The saturation field of the Hubbard model of poly(2,5-pyrazinylene vinylene)

An infinite chain of C6H4N2 units is modelled by one π orbital on each of the sites A, C, D, F, G, L (carbon); B, E (imine nitrogen). Each cell's bonds, with the far end's cell offset in brackets, are of five types:
  α: G–L, with t = 2.6
  β: A–B, D–E, with t = 2.4
  γ: A–F, C–D, with t = 2.4
  δ: B–C, E–F, with t = 2.4
  ζ: D–G, L–A(1), with t = 2.2
Coordination numbers are 3 for A and D, and 2 for B, C, E, F, G and L.

  H = −Σ_bonds t T_ij + Σ_sites [(U/2) q_i² + ε q_i],

with T_ij = Σ_σ (c†_iσ c_jσ + h.c.) and q_i = n_i − 1. Here U = 4; ε = 0 on A, C, D, F, G and L; ε = −1.2 on B and E. Energies are in eV. There is n = 1 electron per site. A field adds −ω times the total Sᶻ. What is the least ω = ω_c at which the state with all spins up is a ground state?

Bounds are rounded outwards (lower ones down, upper ones up), and Lanczos's values of Δ up. Percentages come from the printed bounds.

A lower bound on ω_c. The polarized state cannot hop, and is an eigenstate of H with energy 0 per site. If one flipped spin changes H by Δ, a dilute gas of them wins for ω < −Δ. Apply 2 S⁻_A − S⁻_B + S⁻_C − 2 S⁻_D + S⁻_E − S⁻_F + S⁻_G − S⁻_L, summed over the cells R with phase exp(ikR) at k = 0. Lanczos's recursion from this state has the diagonal elements 0, 4, ≈3.9618, ≈4.0541, ≈3.8526 and squared couplings 1838/35, ≈31.785, ≈40.092, ≈21.509. Numbers marked ≈ are rounded from exact fractions, which the later steps use. Two vectors give Δ = 2 − √(4 + 1838/35) ≤ −5.5175, and further ones −6.7488, −7.3019 and −7.4470.
A larger basis has every configuration, up to translation, that H reaches in a few steps from a flip within one site. With 140 of them, the lowest Δ is about −7.541 at k = 0, −7.535 at π/6, −7.516 at π/3, −7.488 at π/2, −7.455 at 2π/3, −7.427 at 5π/6 and −7.415 at π. At k = 0 the proved bounds are:
steps | configurations | ω_c is at least
1 | 26 | 5.5699
2 | 50 | 6.7742
3 | 74 | 7.3638
4 | 94 | 7.4774
6 | 140 | 7.5411
9 | 202 | 7.5587
12 | 268 | 7.5607
The flip can also fall apart. A hole at k = 0 changes H by at most −3.2345, and a distant down electron at k = 0 by at most −3.7661, so ω_c ≥ 7.0006, which is no better.

An upper bound. Spread the terms of one cell of H − ωSᶻ − μ Σ q_i over equivalent places in a cluster operator h, or in several (I, II, …). The whole is then a positive sum of symmetric copies of these, so if all spins up is lowest in each, it is an exact ground state. The table has the least ω for which this was proved, with each type of term's total shared equally and with the shares optimized. In equal sharing, each of several clusters counts once for every symmetric copy that it has per cell. The equivalent sites are A ~ D, B ~ E, C ~ F and G ~ L. Sites are named by position, so B1 is site B of cell 1.
row | sites | bonds | equal weights | optimized | excess over 7.5607 | seconds
(a) | A0 B0 F0; D0 G0 L0; A0 B0 C0 | 1β 1γ; 1α 1ζ; 1β 1δ | 11.100 | 8.530 | 13% | 0.8
(b) | A0 B0 C0; D0 G0 L0; A0 E0 F0 | 1β 1δ; 1α 1ζ; 1γ 1δ | 10.678 | 8.530 | 13% | 0.7
(c) | A0 B0 C0 F0; C0 D0 G0 L0 | 1β 1γ 1δ; 1α 1γ 1ζ | 9.095 | 8.289 | 9.6% | 0.7
(d) | A0 B0 C0 D0; D0 G0 L0 A1 | 1β 1γ 1δ; 1α 2ζ | 8.374 | 8.221 | 8.7% | 0.5
(e) | C0 D0 E0 G0 L0; A0 B0 C0 E0 F0 | 1α 1β 1γ 1ζ; 1β 1γ 2δ | 10.180 | 8.104 | 7.2% | 1
(f) | C0 D0 E0 G0 L0; B0 C0 D0 E0 G0 | 1α 1β 1γ 1ζ; 1β 1γ 1δ 1ζ | 10.908 | 8.105 | 7.2% | 1
(g) | B0 C0 D0 E0 G0 L0 | 1α 1β 1γ 1δ 1ζ | 8.624 | 8.002 | 5.8% | 0.8
(h) | B0 C0 D0 E0 F0 G0 L0 | 1α 1β 1γ 2δ 1ζ | 9.628 | 7.886 | 4.3% | 4

Row (d), with sites numbered from 1 as listed, has bonds β 12, γ 34, δ 23 in I and α 23, ζ 12 34 in II. At ω = 8.23 and μ = −0.406, take
  h on I = −4.8 T_12 − 4.8 T_34 − 4.8 T_23 + 1.381 q_1² + 1.337 q_4² + 4 q_2² + 4 q_3² − 1.588 q_2 + 0.285 q_1 − 0.123 q_4 + 0.812 q_3 − 5.756 Sᶻ_1 − 5.726 Sᶻ_4 − 16.46 Sᶻ_2 − 16.46 Sᶻ_3.
  h on II = −2.6 T_23 − 4.4(T_12 + T_34)/2 + 1.282(q_1² + q_4²)/2 + 4(q_2² + q_3²)/2 + 0.65(q_1 + q_4)/2 + 0.812(q_2 + q_3)/2 − 4.978(Sᶻ_1 + Sᶻ_4)/2 − 16.46(Sᶻ_2 + Sᶻ_3)/2.
All spins up has −22.201 and −10.719. With Sᶻ lower by ½, 1, 3/2, … the lowest levels exceed that by about 0.65, 0.01, 1.86, 2.36, 11.04, 18.07, 32.62, 44.40 on I; 0.002, 0.005, 0.56, 1.10, 4.84, 8.27, 15.37, 21.44 on II. So ω_c ≤ 8.23. The table's 8.221 has a separate certificate, not shown, with less rounded coefficients.

Row (g) has bonds α 56, β 34, γ 23, δ 12, ζ 35. At ω = 8.01 and μ = 0.15, take
  h = −2.6 T_56 − 4.8 T_34 − 4.8 T_23 − 4.8 T_12 − 4.4 T_35 + 4 q_3² + 1.203 q_1² + 2.797 q_4² + 4 q_2² + 3.911 q_5² + 0.089 q_6² − 1.155 q_1 − 1.545 q_4 − 0.3 q_3 − 0.3 q_2 + 0.234 q_5 − 0.534 q_6 − 16.02 Sᶻ_3 − 7.418 Sᶻ_1 − 8.602 Sᶻ_4 − 16.02 Sᶻ_2 − 12.14 Sᶻ_5 − 3.88 Sᶻ_6.
All spins up has −32.04. The levels exceed that by about 0.005, 0.01, 0.75, 2.35, 4.28, 6.86, 13.21, 18.72, 28.03, 36.54, 51.44, 64.08. So ω_c ≤ 8.01. The table's 8.002 has a separate certificate.

Row (h) is best, and equal weights reach only 8.374. Result: 7.5607 ≤ ω_c ≤ 7.886 eV. So no larger complex can lie more than 0.3253 per flip below the best of the trial states. The upper bound comes from row (h), by a separate certificate that is not shown.